Cutting an acyclic C₁₃H₁₅ cation into fragments: lower bounds in the Hubbard model

The neutral parent is C₁₃H₁₅, with the SMILES [CH2]C=CC(C=CC(=C)C=C)=CC=C. Its 13 carbons, numbered in that order, have one π orbital each, and the 12 bonds are 1–2–…–8, 9–10, 11–12–13, 4–11 and 7–9. The Hamiltonian is H = −t Σ hᵢⱼ + U Σ nᵢ↑nᵢ↓, where hᵢⱼ = Σσ (c†ᵢσ cⱼσ + h.c.) hops along a bond. Here t = 1 and U = 2, so energies are in units of t.

We bound E₀, the lowest energy of this finite lattice model with 12 π electrons, using interacting pieces of at most five atoms.

Bounds are rounded outwards (lower ones down, upper ones up), unless marked “about”. Gaps and percentages come from the printed numbers.

From above, the best determinant found, which breaks spin symmetry with |n↑ − n↓| up to 0.56, gives −9.914 and a matrix-product state of bond dimension 200 gives E₀ ≤ −10.878, with a hopping energy of −14.4. For a lower bound, put xᵢ = nᵢ − 1 and qᵢ = xᵢ²/2. Since Σxᵢ = −1, the on-site terms equal 2Σqᵢ − 1, and any multiple μ(Σxᵢ + 1) can be subtracted. If H is cut into pieces, E₀ is at least the sum of their lowest eigenvalues, each taken over all electron numbers N and spins S (Anderson's bound).

Start with the bonds. Each term is shared equally among those of the 12 pieces that contain it. Here μ = −1.8, which leaves a constant of 0.8. Like pieces share a row.

piece | how many | N, S | energy ≥
−h₁₂ + 2q₁ + q₂ + 1.8x₁ + 0.9x₂ | 3 | 1, 1/2 | −1.620
−h₂₃ + q₂ + q₃ + 0.9(x₂ + x₃) | 3 | 2, 0 | −1.562
−h₃₄ + q₃ + (2/3)q₄ + 0.9x₃ + 0.6x₄ | 5 | 2, 0 | −1.641
−h₇₈ + (2/3)q₇ + 2q₈ + 0.6x₇ + 1.8x₈ | 1 | 2, 0 | −1.622

So E₀ ≥ 0.8 − 3×1.620 − 3×1.562 − 5×1.641 − 1.622 = −18.573. The pieces' ground states disagree: ⟨q₇⟩ is 0.203 in {6, 7} but 0.217 in {7, 8} (the symmetry-averaged trial state has 0.184). Moving a little of a term to the piece where it contributes the higher energy raises the sum.

The next table tunes the shares, then adds a free-electron piece that spans the whole graph (its minimum is −Σ|one-electron levels|), and then lets overlapping pieces trade terms Sᵢ·Sⱼ, xᵢxⱼ and longer hops that cancel in the sum. Each entry has its own tuned μ. A piece that lies inside a larger one is dropped.

pieces | how many | atoms in each | equal | tuned | free piece | trades | gap/hopping energy | seconds
bonds | 12 | 2 | −18.235 | −18.133 | −13.509 | −13.509 | 18% | 1.9
stars (an atom and its neighbours) | 9 | 3–4 | −12.642 | −11.792 | −11.765 | −11.686 | 5.6% | 2.5
connected triples | 13 | 3 | −13.412 | −12.706 | −12.156 | −12.090 | 8.4% | 2.9
connected sets of four | 15 | 4 | −13.603 | −11.628 | −11.624 | −11.322 | 3.1% | 6.4
bonds with all their neighbours | 8 | 4–5 | −12.748 | −11.506 | −11.501 | −11.201 | 2.2% | 5.8

For the bonds with all their neighbours, the three steps remove 66%, 0.3% and 16% of the equal shares' gap. Without the free piece, the tuned bonds do worse than simply dropping U, which gives about −15.43.

Here is a whole certificate on the bonds with all their neighbours, with the shares from the column “tuned” rounded. Here μ = −0.5, which leaves a constant of −0.5. Two pieces are left with no terms. Copies are images under the symmetry (1↔13, 2↔12, 3↔11). A piece's slack is its mean in the symmetry-averaged trial state less its bound.

piece | copies | N, S | energy ≥ | slack
−(h₁₂ + h₂₃) − 0.2h₃₄ + 2(q₁ + q₂) + 1.5q₃ + 0.1q₄ + 0.5(x₁ + x₂) + 0.4x₃ + 0.1x₄ | 2 | 3, 1/2 | −2.054 | 0.091
−0.8(h₃₄ + h₄,₁₁) − 0.9h₄₅ − 0.3h₅₆ + 0.5(q₃ + q₁₁) + 1.8q₄ + 1.3q₅ + 0.1q₆ + 0.1(x₃ + x₁₁) + 0.3(x₄ + x₅) + 0.2x₆ | 1 | 5, 1/2 | −2.520 | 0.249
−0.1(h₄₅ + h₆₇) − 0.3h₅₆ + 0.5q₅ + 0.6q₆ + 0.1(x₅ + x₆) | 1 | 4, 0 | −0.496 | 0.062
−0.4(h₅₆ + h₇₈) − 0.5h₆₇ − 0.2h₇₉ + 0.2q₅ + 1.1q₆ + 0.8(q₇ + q₈) + 0.1q₉ + 0.1x₅ + 0.2(x₆ + x₇ + x₈) | 1 | 5, 1/2 | −1.373 | 0.101
−0.4h₆₇ − 0.6h₇₈ − 0.8h₇₉ − h₉,₁₀ + 0.2q₆ + 1.2(q₇ + q₈) + 1.9q₉ + 2q₁₀ + 0.3(x₇ + x₈) + 0.5(x₉ + x₁₀) | 1 | 5, 1/2 | −2.550 | 0.074

So E₀ ≥ −0.5 − 2×2.054 − 2.520 − 0.496 − 1.373 − 2.550 = −11.547. The slacks of all copies add up to 0.668, which is this certificate's gap up to rounding, and 37% of that lies in the piece on {3, 4, 5, 6, 11}. The best entry in the table of all the cuts gives −11.201 ≤ E₀ ≤ −10.878.